The cost of spin 41/2 in W³³⁺

In atomic units and in the continuum, 41 electrons around a fixed charge 74 have H = Σ (pᵢ²/2 − 74/rᵢ) + Σ 1/rᵢⱼ, with 820 pairs. E is the lowest energy, and E′ the lowest with 41 spins up and 0 down (total spin 41/2). Bound Δ = E′ − E.

Final and intermediate bounds are rounded outwards (lower ones down, upper ones up), with their coefficients rounded in the safe direction. Percentages come from the printed numbers.

1. Bare shells. Each spin has n² places at −2738/n². Freely filled, the shells hold 2, 8, 18, 13. At spin 41/2 they hold 1, 4, 9, 16, 11 up. Without repulsion,
E ≥ −2738·(2 + 8/4 + 18/9 + 13/16) = −149221/8 ≥ −18653,
E′ ≥ −2738·(1 + 4/4 + 9/9 + 16/16 + 11/25) ≥ −12157.

2. Screened shells. Let v = δ/(e^(δr) − 1). Lowering the centrifugal 1/r² to v² + δv makes −74v solvable (Eckart), with levels −(74/n − nδ/2)²/2 for all ℓ < n. Once n²δ ≥ 148 a level counts as 0, which is higher. The two fillings give at least
S = −(74 − δ/2)² − 4(37 − δ)² − 9(74/3 − 3δ/2)² = −16428 + 1036δ − 49δ²/2, if δ ≥ 37/4, which unbinds n = 4 and leaves 13 of the 41 at zero energy;
S′ = −(1/2)(74 − δ/2)² − 2(37 − δ)² − (9/2)(74/3 − 3δ/2)² − 8(37/2 − 2δ)² = −10952 + 1110δ − 177δ²/4, if δ ≥ 5.92, which unbinds n = 5 and leaves 11 of the 41 at zero energy.
A cloud with potential Q(1/r − v) turns p²/2 − 74/r into Q/74 of the screened operator plus 1 − Q/74 of the bare one, and each is filled separately.

3. Onsager's inequality. The kernel (1 − e^(−μr))/r < 1/r is positive definite, and completing its square about a potential u(r)/r with u(0) = 0 gives Σ 1/rᵢⱼ ≥ Σ u(rᵢ)/rᵢ − ½∫(u′² + u″²/μ²)dr − 41μ/2. For u = Q(1 − rv) the integral term is Q²(δ + δ³/(5μ²))(15 − π²)/36, and (15 − π²)/36 < 1/7. Here and below, the rows show each energy's best Q from a scan of integers, and one other.
Q = 41, μ = 1.7δ: E ≥ (41/74)S − (33/74)·18653 − (1681/7 + 1681/(35·1.7²) + 41·1.7/2)δ ≥ −17421 + 282.3δ − 13.58δ², at least −15956 for δ = 10.
Q = 46, μ = 1.8δ: E ≥ (23/37)S − (14/37)·18653 − (2116/7 + 2116/(35·1.8²) + 41·1.8/2)δ ≥ −17270 + 286.1δ − 15.23δ², at least −15927 for δ = 9.4.
Q = 41, μ = 1.7δ: E′ ≥ (41/74)S′ − (33/74)·12157 − (1681/7 + 1681/(35·1.7²) + 41·1.7/2)δ ≥ −11490 + 323.3δ − 24.52δ², at least −10425 for δ = 6.6.
Q = 46, μ = 1.8δ: E′ ≥ (23/37)S′ − (14/37)·12157 − (2116/7 + 2116/(35·1.8²) + 41·1.8/2)δ ≥ −11408 + 332.1δ − 27.51δ², at least −10406 for δ = 6.0.

4. Trial states. For this bound, take the fillings 1s² 2p⁶ 2s² 3d¹⁰ 3s² 3p⁶ 4f¹³ and 1s¹ 2p³ 2s¹ 3d⁵ 3s¹ 3p³ 4f⁷ 4s¹ 4p³ 4d⁵ 5g⁹ 5s¹ 5p¹, which needn't be the atom's own. Average over determinants and drop exchange. By Newton's theorem each pair repels by at most ⟨1/r⟩ of its later member, so each subshell sees a point charge Z* and can be hydrogenic. Within a nodeless one there is a further factor 1 − C(4n, 2n)/16ⁿ, at most 5/8 for 1s, 0.73 for 2p, 0.78 for 3d, 0.81 for 4f and 0.83 for 5g. Some combination of hydrogenic 2p, 3p, 4p and 5p is orthogonal to the 2p, 3p and 4p already chosen, and serves as 5p with energy at most −Z*²/50; likewise for 2s, 3s, 3p, 4s, 4p, 4d and 5s.
1s²: Z* = 74 − 5/16 = 73.6875, energy −2·73.6875²/2 ≤ −5429
2p⁶: Z* = 74 − 2 − 2.5·0.73 = 70.175, energy −6·70.175²/8 ≤ −3693
2s²: Z* = 74 − 8 − 0.5 = 65.5, energy −2·65.5²/8 ≤ −1072
3d¹⁰: Z* = 74 − 10 − 4.5·0.78 = 60.49, energy −10·60.49²/18 ≤ −2032
3s²: Z* = 74 − 20 − 0.5 = 53.5, energy −2·53.5²/18 ≤ −318
3p⁶: Z* = 74 − 22 − 2.5 = 49.5, energy −6·49.5²/18 ≤ −816
4f¹³: Z* = 74 − 28 − 6·0.81 = 41.14, energy −13·41.14²/32 ≤ −687
The sum gives E ≤ −14047.
1s¹ (1↑, 0↓): Z* = 74, energy −74²/2 = −2738
2p³ (3↑, 0↓): Z* = 74 − 1 − 0.73 = 72.27, energy −3·72.27²/8 ≤ −1958
2s¹ (1↑, 0↓): Z* = 74 − 4 = 70, energy −70²/8 ≤ −612
3d⁵ (5↑, 0↓): Z* = 74 − 5 − 2·0.78 = 67.44, energy −5·67.44²/18 ≤ −1263
3s¹ (1↑, 0↓): Z* = 74 − 10 = 64, energy −64²/18 ≤ −227
3p³ (3↑, 0↓): Z* = 74 − 11 − 1 = 62, energy −3·62²/18 ≤ −640
4f⁷ (7↑, 0↓): Z* = 74 − 14 − 3·0.81 = 57.57, energy −7·57.57²/32 ≤ −725
4s¹ (1↑, 0↓): Z* = 74 − 21 = 53, energy −53²/32 ≤ −87
4p³ (3↑, 0↓): Z* = 74 − 22 − 1 = 51, energy −3·51²/32 ≤ −243
4d⁵ (5↑, 0↓): Z* = 74 − 25 − 2 = 47, energy −5·47²/32 ≤ −345
5g⁹ (9↑, 0↓): Z* = 74 − 30 − 4·0.83 = 40.68, energy −9·40.68²/50 ≤ −297
5s¹ (1↑, 0↓): Z* = 74 − 39 = 35, energy −35²/50 ≤ −24
5p¹ (1↑, 0↓): Z* = 74 − 40 = 34, energy −34²/50 ≤ −23
The sum gives E′ ≤ −9182.

Result: Δ ≥ 14047 − 10406 = 3641 and Δ ≤ 15927 − 9182 = 6745. So the ground state of W³³⁺ has spin at most 39/2. The bare shells already prove this, with Δ ≥ 1890. The interval from 3641 to 6745 is 47.8% as wide as the bare value of Δ, which step 1 puts at 18653 − 12157 = 6496. A numerical mean field gives −14695 and −9654, so Δ ≈ 5041 (uncertified).

Second case. The cost of spin 39/2 in Ds⁶⁹⁺. 41 electrons around a fixed charge 110 have H = Σ (pᵢ²/2 − 110/rᵢ) + Σ 1/rᵢⱼ, with 820 pairs. E is the lowest energy, and E′ the lowest with 40 spins up and 1 down (total spin at least 39/2).

1. Bare shells. Each spin has n² places at −6050/n². Freely filled, the shells hold 2, 8, 18, 13. At spin 39/2 they hold 1, 4, 9, 16, 10 up and 1 down. Without repulsion,
E ≥ −6050·(2 + 8/4 + 18/9 + 13/16) = −329725/8 ≥ −41220,
E′ ≥ −6050·(2 + 4/4 + 9/9 + 16/16 + 10/25) = −32670.

2. Screened shells. The two fillings give at least
S = −(110 − δ/2)² − 4(55 − δ)² − 9(110/3 − 3δ/2)² = −36300 + 1540δ − 49δ²/2, if δ ≥ 55/4, which unbinds n = 4 and leaves 13 of the 41 at zero energy;
S′ = −(110 − δ/2)² − 2(55 − δ)² − (9/2)(110/3 − 3δ/2)² − 8(55/2 − 2δ)² = −30250 + 1705δ − 355δ²/8, if δ ≥ 8.8, which unbinds n = 5 and leaves 10 of the 41 at zero energy.

3. Onsager's inequality. The kernel (1 − e^(−μr))/r < 1/r is positive definite, and completing its square about a potential u(r)/r with u(0) = 0 gives Σ 1/rᵢⱼ ≥ Σ u(rᵢ)/rᵢ − ½∫(u′² + u″²/μ²)dr − 41μ/2.
Q = 41, μ = 1.7δ: E ≥ (41/110)S − (69/110)·41220 − (1681/7 + 1681/(35·1.7²) + 41·1.7/2)δ ≥ −39390 + 282.3δ − 9.132δ², at least −37220 for δ = 15.
Q = 47, μ = 1.8δ: E ≥ (47/110)S − (63/110)·41220 − (2209/7 + 2209/(35·1.8²) + 41·1.8/2)δ ≥ −39120 + 286.0δ − 10.47δ², at least −37170 for δ = 14.
Q = 41, μ = 1.7δ: E′ ≥ (41/110)S′ − (69/110)·32670 − (1681/7 + 1681/(35·1.7²) + 41·1.7/2)δ ≥ −31770 + 343.8δ − 16.54δ², at least −29990 for δ = 10.
Q = 45, μ = 1.8δ: E′ ≥ (9/22)S′ − (13/22)·32670 − (2025/7 + 2025/(35·1.8²) + 41·1.8/2)δ ≥ −31680 + 353.4δ − 18.16δ², at least −29970 for δ = 9.7.

4. Trial states.
1s²: Z* = 110 − 5/16 = 109.6875, energy −2·109.6875²/2 ≤ −12031
2p⁶: Z* = 110 − 2 − 2.5·0.73 = 106.175, energy −6·106.175²/8 ≤ −8454
2s²: Z* = 110 − 8 − 0.5 = 101.5, energy −2·101.5²/8 ≤ −2575
3d¹⁰: Z* = 110 − 10 − 4.5·0.78 = 96.49, energy −10·96.49²/18 ≤ −5172
3s²: Z* = 110 − 20 − 0.5 = 89.5, energy −2·89.5²/18 ≤ −890
3p⁶: Z* = 110 − 22 − 2.5 = 85.5, energy −6·85.5²/18 ≤ −2436
4f¹³: Z* = 110 − 28 − 6·0.81 = 77.14, energy −13·77.14²/32 ≤ −2417
The sum is −33975, and rounding up, E ≤ −33970.
1s²: Z* = 110 − 5/16 = 109.6875, energy −2·109.6875²/2 ≤ −12031
2p³ (3↑, 0↓): Z* = 110 − 2 − 0.73 = 107.27, energy −3·107.27²/8 ≤ −4315
2s¹ (1↑, 0↓): Z* = 110 − 5 = 105, energy −105²/8 ≤ −1378
3d⁵ (5↑, 0↓): Z* = 110 − 6 − 2·0.78 = 102.44, energy −5·102.44²/18 ≤ −2914
3s¹ (1↑, 0↓): Z* = 110 − 11 = 99, energy −99²/18 ≤ −544
3p³ (3↑, 0↓): Z* = 110 − 12 − 1 = 97, energy −3·97²/18 ≤ −1568
4f⁷ (7↑, 0↓): Z* = 110 − 15 − 3·0.81 = 92.57, energy −7·92.57²/32 ≤ −1874
4s¹ (1↑, 0↓): Z* = 110 − 22 = 88, energy −88²/32 = −242
4p³ (3↑, 0↓): Z* = 110 − 23 − 1 = 86, energy −3·86²/32 ≤ −693
4d⁵ (5↑, 0↓): Z* = 110 − 26 − 2 = 82, energy −5·82²/32 ≤ −1050
5g⁹ (9↑, 0↓): Z* = 110 − 31 − 4·0.83 = 75.68, energy −9·75.68²/50 ≤ −1030
5s¹ (1↑, 0↓): Z* = 110 − 40 = 70, energy −70²/50 = −98
The sum is −27737, and rounding up, E′ ≤ −27730.

Result: Δ ≥ 33970 − 29970 = 4000 and Δ ≤ 37170 − 27730 = 9440. So the ground state of Ds⁶⁹⁺ has spin at most 37/2. The bare shells already prove this, with Δ ≥ 1300. The interval from 4000 to 9440 is 63.6% as wide as the bare value of Δ, which step 1 puts at 41220 − 32670 = 8550. A numerical mean field gives −35106 and −28535, so Δ ≈ 6571 (uncertified).